Ranking eight arrangements of He₂H₂⁴⁺ at R = 1.5 bohr

Two electrons (three for doublets and quartets) move in the continuum around fixed charges Z = 2, 2, 1 and 1. In atomic units Ĥ is the sum of h = −∇²/2 − ΣZ/r for each electron and the Coulomb energies among the electrons and among the centres. With R = 1.5, the shapes are:
(a) He(1), H(1), He(2) and H(2) go round a rectangle, whose side He(1)–H(1) is R and whose side H(1)–He(2) is 3R/2 (C2h)
(b) He(1), He(2), H(1) and H(2) go round a rectangle, whose side He(1)–He(2) is R and whose side He(2)–H(1) is 3R/2 (C2v, in the yz plane)
(c) He(1), H(1), H(2) and He(2) go round a rectangle, whose side He(1)–H(1) is R and whose side H(1)–H(2) is 2R (C2v, in the yz plane)
(d) He(1), H(1), He(2) and H(2) go round a rectangle, whose side He(1)–H(1) is R and whose side H(1)–He(2) is 2R (C2h)
(e) He(1), He(2), H(1) and H(2) go round a rectangle, whose side He(1)–He(2) is R and whose side He(2)–H(1) is 2R (C2v, in the yz plane)
(f) H(1), He(1), He(2) and H(2) lie on a line in that order, with spacings R, 2R/3 and R (D∞h)
(g) He(1), H(1), H(2) and He(2) lie on a line in that order, with spacings R, 2R/3 and R (D∞h)
(h) He(1), H(1), He(2) and H(2) lie on a line in that order, with spacings R, 2R/3 and R (C∞v)
How are their lowest singlets, triplets, doublets and quartets ordered?

Bounds are rounded outwards (lower ones down, upper ones up). Widths come from the printed bounds.

Each shape's own Coulomb energy, and certified bounds on its lowest one-electron levels, are:

shape | centres' energy | lower bounds on the levels of h
(a) | 2·2/1.5 + 2·2/2.25 + 1/2.7042 + 4/2.7042 ≈ 6.293 | 1ag −4.026, 1bu −3.810, 2bu −2.675
(b) | 1/1.5 + 4/1.5 + 2·2/2.25 + 2·2/2.704 ≈ 6.590 | 1a₁ −4.485, 1b₂ −3.621, 2a₁ −2.959
(c) | 2·2/1.5 + 1/3 + 4/3 + 2·2/3.354 ≈ 5.526 | 1a₁ −3.718, 1b₂ −3.631, 2a₁ −2.443
(d) | 2·2/1.5 + 2·2/3 + 1/3.354 + 4/3.354 ≈ 5.491 | 1ag −3.679, 1bu −3.612, 2ag −2.394
(e) | 1/1.5 + 4/1.5 + 2·2/3 + 2·2/3.354 ≈ 5.859 | 1a₁ −4.298, 1b₂ −3.452, 2a₁ −2.637
(f) | 4/1 + 2·2/1.5 + 2·2/2.5 + 1/4 ≈ 8.517 | 1σg −5.448, 1σu −3.841, 2σg −2.637
(g) | 1/1 + 2·2/1.5 + 2·2/2.5 + 4/4 ≈ 6.267 | 1σg −3.790, 1σu −3.623, 2σg −3.061
(h) | 2/1 + 2·2/1.5 + 1/2.5 + 4/2.5 + 2/4 ≈ 7.167 | 1σ −4.533, 2σ −3.775, 3σ −2.754

The electrons' repulsion is positive, so filling those levels gives a lower bound, called bare. Bazley's bound restores part of the repulsion, by the Cauchy–Schwarz inequality 1/r₁₂ ≥ (Q r₁₂ Q)⁻¹ on a set Q of orbital pairs. Correlated Gaussians give the upper bound. If that lies below Bazley's bound ρ on the next level of the same symmetry (or a later one, if several are treated together), their residual, weighted by the inverse kinetic energy, gives a third lower bound (Temple and Lehmann). The lowest singlet has no node and so is totally symmetric, while for other spins the lower bounds are taken over every symmetry and Gaussians are tried in the likeliest. The leading configurations' weights are uncertified. Energies below include the centres' own, unrounded. Each enclosure's width is divided by the difference between the table's highest and lowest upper bounds, and braces group overlapping enclosures.

singlet | lowest found | bare | Bazley | best enclosure | width
(a) | ¹Ag (1ag)² 76% | −1.759 | −1.198 | [−1.1807549, −1.1807066] | 0.0052%
(b) | ¹A₁ (1a₁)² 95% | −2.380 | −1.475 | [−1.4339133, −1.4338968] | 0.0018%
(c) | ¹A₁ (1a₁)² 61% | −1.911 | −1.493 | [−1.4849597, −1.4849343] | 0.0028%
(d) | ¹Ag (1ag)² 59% | −1.868 | −1.489 | [−1.4833566, −1.4833337] | 0.0025%
(e) | ¹A₁ (1a₁)² 95% | −2.737 | −1.826 | [−1.7650866, −1.7650749] | 0.0013%
(f) | ¹Σg⁺ (1σg)² 97% | −2.380 | −1.227 | [−1.16317459, −1.16317147] | 0.00034%
(g) | ¹Σg⁺ (1σg)² 69% | −1.314 | −0.851 | [−0.8450242, −0.8449973] | 0.0029%
(h) | ¹Σ⁺ (1σ)² 73% | −1.900 | −0.935 | [−0.895949, −0.895602] | 0.038%

So (e) < (c) < (d) < (b) < (a) < (f) < (h) < (g), with (e) the lowest of these by at least 0.2801152. Of 28 comparisons with the upper bounds, the bare bounds settle 5, Bazley's 26 and the best 28. Without the centres' energy the order is (f) < (h) < (b) < (e) < (a) < (g) < (c) < (d).

triplet | lowest found | bare | Bazley | best enclosure | width
(a) | ³Bu 1ag 1bu over 99% | −1.543 | −1.133 | [−1.1208129, −1.1207996] | 0.00091%
(b) | ³B₂ 1a₁ 1b₂ 99% | −1.516 | −0.892 | [−0.8795445, −0.8795324] | 0.00083%
(c) | ³B₂ 1a₁ 1b₂ over 99% | −1.824 | −1.482 | [−1.47503164, −1.47502469] | 0.00048%
(d) | ³Bu 1ag 1bu over 99% | −1.801 | −1.482 | [−1.47722986, −1.47722242] | 0.00051%
(e) | ³B₂ 1a₁ 1b₂ 99% | −1.891 | −1.267 | [−1.2293955, −1.2293824] | 0.00090%
(f) | ³Σu⁺ 1σg 1σu 98% | −0.773 | −0.039 | [−0.02310817, −0.02309871] | 0.00065%
(g) | ³Σu⁺ 1σg 1σu 98% | −1.147 | −0.821 | [−0.8172153, −0.8172038] | 0.00079%
(h) | ³Σ⁺ 1σ 2σ 99% | −1.142 | −0.677 | [−0.6705109, −0.6704476] | 0.0044%

So (d) < (c) < (e) < (a) < (b) < (g) < (h) < (f), with (d) the lowest of these by at least 0.00219078. Of 28 comparisons with the upper bounds, the bare bounds settle 12, Bazley's 27 and the best 28. Without the centres' energy the order is (f) < (h) < (b) < (a) < (e) < (g) < (c) < (d).

doublet | lowest found | bare | Bazley | best enclosure | width
(a) | ²Bu | −5.569 | −3.756 | [−3.6904, −3.6675] | 5.4%
(b) | ²B₂ | −6.001 | −3.625 | [−3.5568, −3.5293] | 6.5%
(c) | ²B₂ | −5.542 | −3.895 | [−3.794, −3.78698] | 1.7%
(d) | ²Bu | −5.480 | −3.865 | [−3.7989, −3.7808] | 4.3%
(e) | ²B₂ | −6.189 | −3.793 | [−3.720, −3.6617] | 14%
(f) | ²Σu⁺ | −6.221 | −3.478 | [−3.37907, −3.37496] | 0.97%
(g) | ²Σu⁺ | −4.937 | −3.418 | [−3.3952, −3.3644] | 7.3%

No doublet was sought for (h). For the others {(d), (c)} < {(e), (a)} < (b) < {(g), (f)}. Of 21 comparisons with the upper bounds, the bare bounds settle 0, Bazley's 16 and the best 18. Without the centres' energy the order is (f) < (b) < (a) < (g) < (e) < (c) < (d).

quartet | lowest found | bare | Bazley | best enclosure | width
(a) | ⁴Ag | −4.218 | −2.822 | [−2.8117, −2.7879] | 1.6%
(b) | ⁴B₂ | −4.475 | −2.939 | [−2.9262, −2.9153] | 0.74%
(c) | ⁴B₂ | −4.267 | −3.061 | [−3.03497, −3.02634] | 0.58%
(d) | ⁴Ag | −4.195 | −2.991 | [−2.991, −2.9632] | 1.9%
(e) | ⁴B₂ | −4.528 | −3.172 | [−3.13565, −3.12564] | 0.68%
(f) | ⁴Σu⁺ | −3.410 | −1.677 | [−1.65603, −1.65027] | 0.39%
(g) | ⁴Σu⁺ | −4.208 | −2.952 | [−2.93601, −2.93177] | 0.29%

No quartet was sought for (h). For the others (e) < (c) < (d) < (g) < (b) < (a) < (f), with (e) the lowest of these by at least 0.09067. Of 21 comparisons with the upper bounds, the bare bounds settle 0, Bazley's 20 and the best 21. Without the centres' energy the order is (f) < (b) < (g) < (a) < (e) < (c) < (d).